Casimir bounds for a Heisenberg magnet in a field on the infinite checkerboard lattice

Site i has spin sᵢ and spin vector Sᵢ (ħ = 1), for which its name also stands. Letters name the sites of a cell, subscripts give the cell's coordinates, and H is the sum of h over all translations. Enclose the ground-state energy per cell, e₀, for
  (a) h = a₀₀·b₀₀ + a₀₀·b₁₀ + a₀₁·b₀₀ + a₀₁·b₁₀ + a₀₀·a₁₀ + b₀₀·b₀₁ − 6(a₀₀ᶻ + b₀₀ᶻ), with all spins 1
  (b) h = a₀₀·b₀₀ + a₀₀·b₁₀ + a₀₁·b₀₀ + a₀₁·b₁₀ + a₀₀·a₁₀ + b₀₀·b₀₁ − 3(a₀₀ᶻ + b₀₀ᶻ), with all spins 1/2

Bounds are rounded outwards (lower ones down, upper ones up). Percentages come from the rounded numbers as printed.

(a) Giving each term its own lowest eigenvalue, e₀ ≥ −24. Larger blocks can do better, and the addition of angular momenta solves some of them. Translates of a term count as the same term.

Two groups of sites whose spins add up to p and q have, at total spin S, a scalar product of at least [S(S+1) − p(p+1) − q(q+1)]/2. When a block's field μ equals one of its allowed values of S, S(S+1)/2 − μS is least there. Allowing single bonds to take shares of the field, write h as the sum of the left sides in
  a₀₁·b₀₀ − (b₀₀ + a₀₁)ᶻ ≥ (2 − 2·2)/2 − 1 = −2
  a₀₁·b₁₀ − (b₁₀ + a₀₁)ᶻ ≥ −2
  a₁₀·a₀₀ − (a₀₀ + a₁₀)ᶻ ≥ −2
  a₀₀·b₀₀ − (a₀₀ + b₀₀)ᶻ ≥ −2
  a₀₀·b₁₀ − (a₀₀ + b₁₀)ᶻ ≥ −2
  b₀₁·b₀₀ − (b₀₀ + b₀₁)ᶻ ≥ −2
The shared terms add up: −1 − 1 − 1·2 − 1 − 1 = −6 for a₀₀ᶻ; −1 − 1 − 1 − 1 − 1·2 = −6 for b₀₀ᶻ. So e₀ ≥ −12. Allowing stars (a site with some of its neighbours) gains nothing.

Over all pairs of a group with total spin S, Σ Sᵢ·Sⱼ = [S(S+1) − Σ sᵢ(sᵢ+1)]/2. Allowing fully connected groups, write h as the sum of the left sides in
  b₁₀·a₀₁ + b₁₀·a₁₁ + b₁₀·b₁₁ + a₀₁·a₁₁ + a₀₁·b₁₁ + a₁₁·b₁₁ − 3(b₁₀ + a₀₁ + a₁₁ + b₁₁)ᶻ ≥ (12 − 4·2)/2 − 9 = −7
Here −1·6 = −6 for b₀₀ᶻ, a₀₀ᶻ. So e₀ ≥ −7. Allowing bipartite blocks (two groups with every bond between them) gains nothing.

For an upper bound, take the state, repeated under the translations (x, y) with y even, with
  b₂₁ and a₁₁ + a₂₂ + b₂₂ (spin 3) coupled to spin 3 up, with scalar product −1 and ⟨a₁₁ᶻ⟩ = ⟨a₂₂ᶻ⟩ = ⟨b₂₂ᶻ⟩ = 11/12, ⟨b₂₁ᶻ⟩ = 1/4
In a group of sites at its largest spin p, Sᵢ acts as sᵢ/p times the group's spin, and an inner bond gives sᵢsⱼ. The moments follow from a rule: if spins p and q are coupled to total spin S with Sᶻ = S, the first has the mean z component [S(S+1) + p(p+1) − q(q+1)]/(2S + 2). A bond between separate factors of the state gives ⟨Sᵢᶻ⟩⟨Sⱼᶻ⟩. Two cells give e₀ ≤ [1 + (11/12)·(11/12) + (11/12)·(11/12) + (11/12)·(11/12) + (11/12)·(11/12) + (11/12)·(1/4) + (11/12)·(1/4) − 1/3 − 1/3 + (1/4)·(11/12) + (11/12)·(11/12) − 1/3 − 6·3]/2 = −59/9 ≤ −6.5555.

Hence −7 ≤ e₀ ≤ −6.5555, a gap of 6.8% of the trial energy's depth below the spectrum's mean (at 0).

(b) Term by term, e₀ ≥ −15/2.

If the spins of two groups of sites add up to p ≥ q, the scalar product of their spin vectors is at least −q(p + 1). Allowing single bonds to take shares of the field, write h as the sum of the left sides in
  a₀₁·b₀₀ − (b₀₀ + a₀₁)ᶻ ≥ (2 − 2·(3/4))/2 − 1 = −3/4
  a₀₁·b₁₀ − (b₁₀ + a₀₁)ᶻ ≥ −3/4
  a₁₀·a₀₀ ≥ −(1/2)·(3/2) = −3/4
  a₀₀·b₀₀ ≥ −3/4
  a₀₀·b₁₀ − (a₀₀ + b₁₀)ᶻ ≥ −3/4
  b₀₁·b₀₀ ≥ −3/4
Here −1 − 1 − 1 = −3 for a₀₀ᶻ, b₀₀ᶻ. So e₀ ≥ −9/2 = −4.5.

Allowing stars, write h as the sum of the left sides in
  (1/2)[a₀₁·b₀₀ − (b₀₀ + a₀₁)ᶻ] ≥ (1/2)[(2 − 2·(3/4))/2 − 1] = −3/8
  (1/2)[a₀₁·b₁₀ − (b₁₀ + a₀₁)ᶻ] ≥ −3/8
  (1/2)[a₁₀·a₀₀ − (a₀₀ + a₁₀)ᶻ] ≥ −3/8
  (1/2)[a₀₀·b₀₀ − (a₀₀ + b₀₀)ᶻ] ≥ −3/8
  (1/2)[a₀₀·b₁₀ − (a₀₀ + b₁₀)ᶻ] ≥ −3/8
  (1/2)[b₀₁·b₀₀ − (b₀₀ + b₀₁)ᶻ] ≥ −3/8
  (1/4)a₁₁·(b₁₀ + b₂₀ + a₀₁ + b₁₁ + a₂₁ + b₂₁) ≥ −(1/4)·(1/2)·4 = −1/2
  (1/4)b₁₁·(b₁₀ + a₀₁ + a₁₁ + a₀₂ + a₁₂ + b₁₂) ≥ −1/2
Here 1/2 + 1/4 + 1/4 = 1 for a₀₁·b₀₀, a₀₁·b₁₀, a₀₀·b₀₀, a₀₀·b₁₀; −1/2 − 1/2 − (1/2)·2 − 1/2 − 1/2 = −3 for a₀₀ᶻ; −1/2 − 1/2 − 1/2 − 1/2 − (1/2)·2 = −3 for b₀₀ᶻ; 1/2 + (1/4)·2 = 1 for a₀₀·a₁₀, b₀₀·b₀₁. So e₀ ≥ −13/4 = −3.25.

Allowing fully connected groups, write h as the sum of the left sides in
  (1/2)[b₁₀·a₀₁ + b₁₀·a₁₁ + b₁₀·b₁₁ + a₀₁·a₁₁ + a₀₁·b₁₁ + a₁₁·b₁₁ − (b₁₀ + a₀₁ + a₁₁ + b₁₁)ᶻ] ≥ (1/2)[(2 − 4·(3/4))/2 − 1] = −3/4
  (1/2)[b₁₀·a₀₁ + b₁₀·a₁₁ + b₁₀·b₁₁ + a₀₁·a₁₁ + a₀₁·b₁₁ + a₁₁·b₁₁ − 2(b₁₀ + a₀₁ + a₁₁ + b₁₁)ᶻ] ≥ (1/2)[(6 − 4·(3/4))/2 − 4] = −5/4
Here 1/2 + 1/2 = 1 for a₀₁·b₁₀, a₀₁·b₀₀, b₀₀·b₀₁, a₀₀·a₁₀, a₀₀·b₁₀, a₀₀·b₀₀; −(1/2)·2 − (1/2)·4 = −3 for b₀₀ᶻ, a₀₀ᶻ. So e₀ ≥ −2. Allowing bipartite blocks gains nothing.

For an upper bound, take the state, repeated under the translations (x, y) with y even, with
  a₀₁ + a₀₂ + b₀₂ (spin 3/2) and b₀₁ coupled to spin 1 up, with scalar product −5/4 and ⟨a₀₁ᶻ⟩ = ⟨a₀₂ᶻ⟩ = ⟨b₀₂ᶻ⟩ = 5/12, ⟨b₀₁ᶻ⟩ = −1/4
Two cells give e₀ ≤ [1/4 + (5/12)·(5/12) + (5/12)·(5/12) + (5/12)·(5/12) + (5/12)·(5/12) + (5/12)·(−1/4) − 5/12 + (5/12)·(−1/4) − 5/12 + (−1/4)·(5/12) + (5/12)·(5/12) − 5/12 − 3]/2 = −31/18 ≤ −1.7222.

Hence −2 ≤ e₀ ≤ −1.7222, a gap of 16% of the trial energy's depth below the spectrum's mean (at 0).